A bound from hypervirial identities for a quadratic-plus-quartic potential in three dimensions

(a) A particle in three dimensions has H = −∇² + V with V = r⁴/2 + 9r² (ħ²/2m = 1). E₀ is its lowest energy with angular momentum ℓ = 1. Bound E₀ from below using only the relations between the moments of an eigenstate.
(b) As in (a), with ℓ = 2.
(c) As in (a), with ℓ = 3.

Bounds are rounded outwards (lower ones down, upper ones up). Gaps and percentages come from the rounded numbers as printed.

(a) Writing ψ = rYf(r), with Y a spherical harmonic, makes f a radial function in 5 dimensions, with ∇²f = f″ + 4f′/r and weight r⁴.

In an eigenstate the commutator of H with rⁿ⁺¹ d/dr averages to zero. Eliminating f′² by the equation of motion leaves E⟨rⁿ⟩ = ⟨rⁿV + rⁿ⁺¹V′/(2n + 2)⟩ − (n(n − 3)(n + 3)/(4(n + 1)))⟨rⁿ⁻²⟩. A combination of these reads E⟨w⟩ = ⟨wU⟩, and if its weight w(r) is positive then E ≥ inf U.

Here
  n = 2: E⟨r²⟩ = ⟨5r⁶/6 + 12r⁴ + 5/6⟩
The weight w = r² gives wU = 5r⁶/6 + 12r⁴ + 5/6, and
  r²(U − 25/4) = 5r⁶/6 + 12r⁴ − 25r²/4 + 5/6 = (375/32)(r² − 4/15)² + 5r⁶/6 + 9r⁴/32 ≥ 0
so E₀ ≥ 25/4 = 6.25.

Add
  n = 4: E⟨r⁴⟩ = ⟨7r⁸/10 + 54r⁶/5 − 7r²/5⟩
  n = 6: E⟨r⁶⟩ = ⟨9r¹⁰/14 + 72r⁸/7 − 81r⁴/14⟩
The weight w = r⁶ − 3r⁴ + 5r²/2 = r²(r² − 3/2)² + r²/4 gives wU = 9r¹⁰/14 + 573r⁸/70 − 1819r⁶/60 + 339r⁴/14 + 21r²/5 + 25/12, and
  r²(2r⁴ − 6r² + 5)(U − 55/6) = 9r¹⁰/7 + 573r⁸/35 − 2369r⁶/30 + 724r⁴/7 − 1123r²/30 + 25/6 = (r² − 1/4)²[(r² − 2)²(9r²/7 + 431/70) + 16(r² − 8/5)² + 7r²/48 + 566/525] + 3r⁴/7 + 8299r²/26880 ≥ 0
so E₀ ≥ 55/6 > 9.166.

Upper bound. The mean energy of any trial state is at least E₀. The state f = e^(−ar²/2) has ⟨rⁿ⁺²⟩/⟨rⁿ⟩ = (n + 5)/(2a), and kinetic energy 5a/2. So ⟨H⟩ = 5a/2 + 35/(8a²) + 45/(2a), which has a minimum near a = 3.18, and a = 3 gives E₀ ≤ 15/2 + 35/72 + 15/2 = 1115/72 < 15.487.

So 9.166 ≤ E₀ ≤ 15.487, a gap of 41% of the height above the bottom of the well. Numerically (uncertified) E₀ ≈ 15.4565. On the same scale the lower bounds 6.250 and 9.166 miss it by 60% and 41%, and the upper by 0.20%.

(b) Writing ψ = r²Yf(r), with Y a spherical harmonic, makes f a radial function in 7 dimensions, with ∇²f = f″ + 6f′/r and weight r⁶.

Eliminating f′² by the equation of motion leaves E⟨rⁿ⟩ = ⟨rⁿV + rⁿ⁺¹V′/(2n + 2)⟩ − (n(n − 5)(n + 5)/(4(n + 1)))⟨rⁿ⁻²⟩.

Here
  n = 2: E⟨r²⟩ = ⟨5r⁶/6 + 12r⁴ + 7/2⟩
The weight w = r² gives wU = 5r⁶/6 + 12r⁴ + 7/2, and
  r²(U − 101/8) = 5r⁶/6 + 12r⁴ − 101r²/8 + 7/2 = (r² − 1/2)²(5r²/6 + 77/6) + 7/24 ≥ 0
so E₀ ≥ 101/8 > 12.62.

Add
  n = 4: E⟨r⁴⟩ = ⟨7r⁸/10 + 54r⁶/5 + 9r²/5⟩
  n = 6: E⟨r⁶⟩ = ⟨9r¹⁰/14 + 72r⁸/7 − 33r⁴/14⟩
The weight w = r⁶ − 3r⁴ + 3r² = r²(r² − 3/2)² + 3r²/4 gives wU = 9r¹⁰/14 + 573r⁸/70 − 299r⁶/10 + 471r⁴/14 − 27r²/5 + 21/2, and
  r²(r⁴ − 3r² + 3)(U − 74/5) = 9r¹⁰/14 + 573r⁸/70 − 447r⁶/10 + 5463r⁴/70 − 249r²/5 + 21/2 = (r² − 1/2)²[(9/14)r²(r² − 2)² + (57/5)(r² − 7/4)² + 363r²/280 + 993/2240] + (9963/2240)(r² − 11/18)² ≥ 0
so E₀ ≥ 74/5 = 14.8.

Upper bound. The state f = e^(−ar²/2) has ⟨rⁿ⁺²⟩/⟨rⁿ⟩ = (n + 7)/(2a), and kinetic energy 7a/2. So ⟨H⟩ = 7a/2 + 63/(8a²) + 63/(2a), which has a minimum near a = 3.22, and a = 3 gives E₀ ≤ 21/2 + 7/8 + 21/2 = 175/8 < 21.88.

So 14.80 ≤ E₀ ≤ 21.88, a gap of 32% of the height above the bottom of the well. Numerically (uncertified) E₀ ≈ 21.809. On the same scale the lower bounds 12.62 and 14.80 miss it by 42% and 32%, and the upper by 0.33%.

(c) Writing ψ = r³Yf(r), with Y a spherical harmonic, makes f a radial function in 9 dimensions, with ∇²f = f″ + 8f′/r and weight r⁸.

Eliminating f′² by the equation of motion leaves E⟨rⁿ⟩ = ⟨rⁿV + rⁿ⁺¹V′/(2n + 2)⟩ − (n(n − 7)(n + 7)/(4(n + 1)))⟨rⁿ⁻²⟩.

Here
  n = 2: E⟨r²⟩ = ⟨5r⁶/6 + 12r⁴ + 15/2⟩
The weight w = r² gives wU = 5r⁶/6 + 12r⁴ + 15/2, and
  r²(U − 155/8) = 5r⁶/6 + 12r⁴ − 155r²/8 + 15/2 = (r² − 3/4)²(5r²/6 + 53/4) + r²/32 + 3/64 ≥ 0
so E₀ ≥ 155/8 = 19.375.

Upper bound. The state f = e^(−ar²/2) has ⟨rⁿ⁺²⟩/⟨rⁿ⟩ = (n + 9)/(2a), and kinetic energy 9a/2. So ⟨H⟩ = 9a/2 + 99/(8a²) + 81/(2a), which has a minimum near a = 3.27, and a = 7/2 gives E₀ ≤ 63/4 + 99/98 + 81/7 = 5553/196 < 28.332.

So 19.375 ≤ E₀ ≤ 28.332, a gap of 32% of the height above the bottom of the well. Numerically (uncertified) E₀ ≈ 28.2537. On the same scale the lower bound misses it by 31%, and the upper by 0.28%.